Lehmann's bounds on two ¹A′ levels of HeH₃³⁺ (R × 2R rectangle, R = 1.5 bohr)

Two electrons move in the continuum around fixed nuclei: He, H(1), H(2) and H(3) go round a rectangle, whose side He–H(1) is R and whose side H(1)–H(2) is 2R, where R = 1.5. In atomic units Ĥ = h₁ + h₂ + 1/r₁₂, with h = −∇²/2 − 2/r_He − 1/r_H(1) − 1/r_H(2) − 1/r_H(3). Energies omit the nuclear repulsion, 1/1.5 + 2/1.5 + 1/3 + 2/3 + 1/3.354 + 2/3.354 ≈ 3.894. The point group is Cs, with He at (1.34, 0, 0), H(1) at (0.67, 1.34, 0), H(2) at (−2.01, 0, 0) and H(3) at (−1.34, −1.34, 0). In the sector ¹A′ (totally symmetric), the levels are E₀ ≤ E₁ ≤ …, with each multiplet counted once. Enclose the lowest few together.

Energy bounds are rounded outwards (lower ones and ρ down, upper ones up), and certified gaps are rounded up. The height above E₀ and its percentage come from the printed bounds.

The states of h below −0.619 are counted by the eigenvalues above 1 of its Birman–Schwinger kernel. Expanding that in 2024 Sturmians, with a bound on the rest, shows that eigenvalue number 28 is at most 0.985, so there are only 27: 18×a′ + 9×a″. Gaussian orbitals |i⟩ approximate those, and 5×a′ + 2×a″ more allow for correlation. Bounds on their residuals prove h ≥ Σ eᵢ|i⟩⟨i| − 0.619(1 − P), where P projects on all 34. These are the main ones used below, with their radius about the centre of charge, their mean inverse distance from each kind of centre (which shows where they sit) and their e:

orbital | √⟨r²⟩ | ⟨1/r_He⟩ | ⟨1/r_H(1)⟩ | ⟨1/r_H(2)⟩ | ⟨1/r_H(3)⟩ | e
1a′ | 1.52 | 1.94 | 0.75 | 0.31 | 0.34 | −3.341
2a′ | 1.96 | 0.44 | 0.40 | 0.90 | 0.92 | −2.261
3a′ | 1.92 | 0.73 | 1.14 | 0.37 | 0.40 | −2.014
4a′ | 2.2 | 0.54 | 0.41 | 0.72 | 0.52 | −1.575
5a′ | 2.5 | 0.44 | 0.49 | 0.52 | 0.70 | −1.488
6a′ | 3.0 | 0.57 | 0.41 | 0.29 | 0.33 | −1.329

Without repulsion a configuration has its bare energy, the sum of its e. A state with an electron outside P is only known to lie above −3.341 − 0.619 = −3.960, a ceiling on every bound from these orbitals. Bazley's projection restores part of the repulsion: by Cauchy–Schwarz, 1/r₁₂ is at least the operator that is (Q r₁₂ Q)⁻¹ on a set Q of configurations and 0 elsewhere, so that replacement lowers every level.

Alone in Q, a configuration is lifted by 1/⟨r₁₂⟩, which is less than its true ⟨1/r₁₂⟩, while the others stay at their bare energies. The lowest few are:

sector | configuration | bare | ⟨r₁₂⟩ | bare + 1/⟨r₁₂⟩ | ⟨1/r₁₂⟩
¹A′ | (1a′)² | −3.341 − 3.341 = −6.682 | 1.121 | −5.79 | 1.22
¹A′ | 1a′ 2a′ | −3.341 − 2.261 = −5.602 | 2.840 | −5.25 | 0.441
¹A′ | 1a′ 3a′ | −3.341 − 2.014 = −5.355 | 1.814 | −4.80 | 0.765
¹A′ | 1a′ 4a′ | −3.341 − 1.575 = −4.916 | 2.608 | −4.53 | 0.549
¹A′ | 1a′ 5a′ | −3.341 − 1.488 = −4.829 | 2.816 | −4.47 | 0.465
¹A′ | 1a′ 6a′ | −3.341 − 1.329 = −4.670 | 2.548 | −4.28 | 0.548
¹A′ | (2a′)² | −2.261 − 2.261 = −4.522 | 1.901 | −4.00 | 0.704

That projection supplies a ρ ≤ Eₙ. Take the lowest n Ritz functions ψ of K correlated Gaussians, with upper bounds λ and residuals r = (Ĥ − λ)ψ. If their matrix of (Ĥ − x)(Ĥ − ρ) has k negative eigenvalues, then at least k levels lie between x and ρ, so Eₙ₋ₖ > x. That is Lehmann's bound. Even with half its kinetic energy, h is certified to stay above −6.1. So with T the electrons' kinetic energy and any s > 0, Ĥ + c ≥ (T + s)/2 for c = 12.2 + s/2. Dividing the product by Ĥ + c gives a weighted bound, in which (ρ + c)μ takes the place of ‖r‖² when x is near λ, for a certified μ ≥ 2⟨r|(T + s)⁻¹|r⟩. For comparison, "one by one" estimates the gap from applying that to single functions from the top down, each taking as its ρ the better of the result for the level above and Bazley's bound on it.

¹A′ has 23·24/2 (a′⊗a′) + 11·12/2 (a″⊗a″) = 342 configurations. With Q made from the lowest orbitals:

orbitals | size of Q | E₀ ≥ | E₁ ≥ | E₂ ≥
1 | 1 | −5.790 | −5.602 | −5.355
2 | 3 | −5.786 | −5.355 | −5.236
3 | 6 | −5.774 | −5.239 | −4.916
4 | 7 | −5.772 | −5.239 | −4.916
6 | 16 | −5.765 | −5.227 | −4.755
9 | 31 | −5.749 | −5.223 | −4.751
13 | 61 | −5.745 | −5.222 | −4.739
27 | 216 | −5.737 | −5.219 | −4.736
30 | 265 | −5.725 | −5.217 | −4.732
34 | 342 | −5.688 | −5.213 | −4.720

Take n = 2, ρ = −4.72, s = 2 and c = 13.2. In brackets is each Ritz value's gap to its weighted lower bound, with both rounded outwards:

K | λ₀ | λ₁ | seconds
8 | −5.545 (1.197) | −5.143 (1.293) | 0.3
16 | −5.599 (0.358) | −5.169 (0.701) | 0.7
32 | −5.611 (0.066) | −5.189 (0.209) | 1.5
64 | −5.614 (0.016) | −5.193 (0.043) | 4.4
128 | −5.6146 (0.0025) | −5.1946 (0.0068) | 14
256 | −5.61472 (0.00035) | −5.19476 (0.00094) | 49

At K = 256, the certified gaps compare with the estimates from the matrix's diagonal alone:

level | ‖r‖²/(ρ − λ) | unweighted gap | μ(ρ + c)/(ρ − λ) | weighted gap | one by one
E₀ | 0.198/0.89472 ≈ 0.22 | 0.23 | 3.54×10⁻⁵·8.48/0.89472 ≈ 0.00034 | 0.00035 | 0.00068
E₁ | 0.179/0.47476 ≈ 0.38 | 0.38 | 5.18×10⁻⁵·8.48/0.47476 ≈ 0.00093 | 0.00094 | 0.00093

level | leading configurations (uncertified) | best enclosure | height above E₀
E₀ | (1a′)² 89%, 1a′ 2a′ 6% | [−5.61507, −5.61472] | —
E₁ | 1a′ 2a′ 86%, 1a′ 3a′ 5% | [−5.19570, −5.19476] | [0.41902, 0.42031] (±0.15%)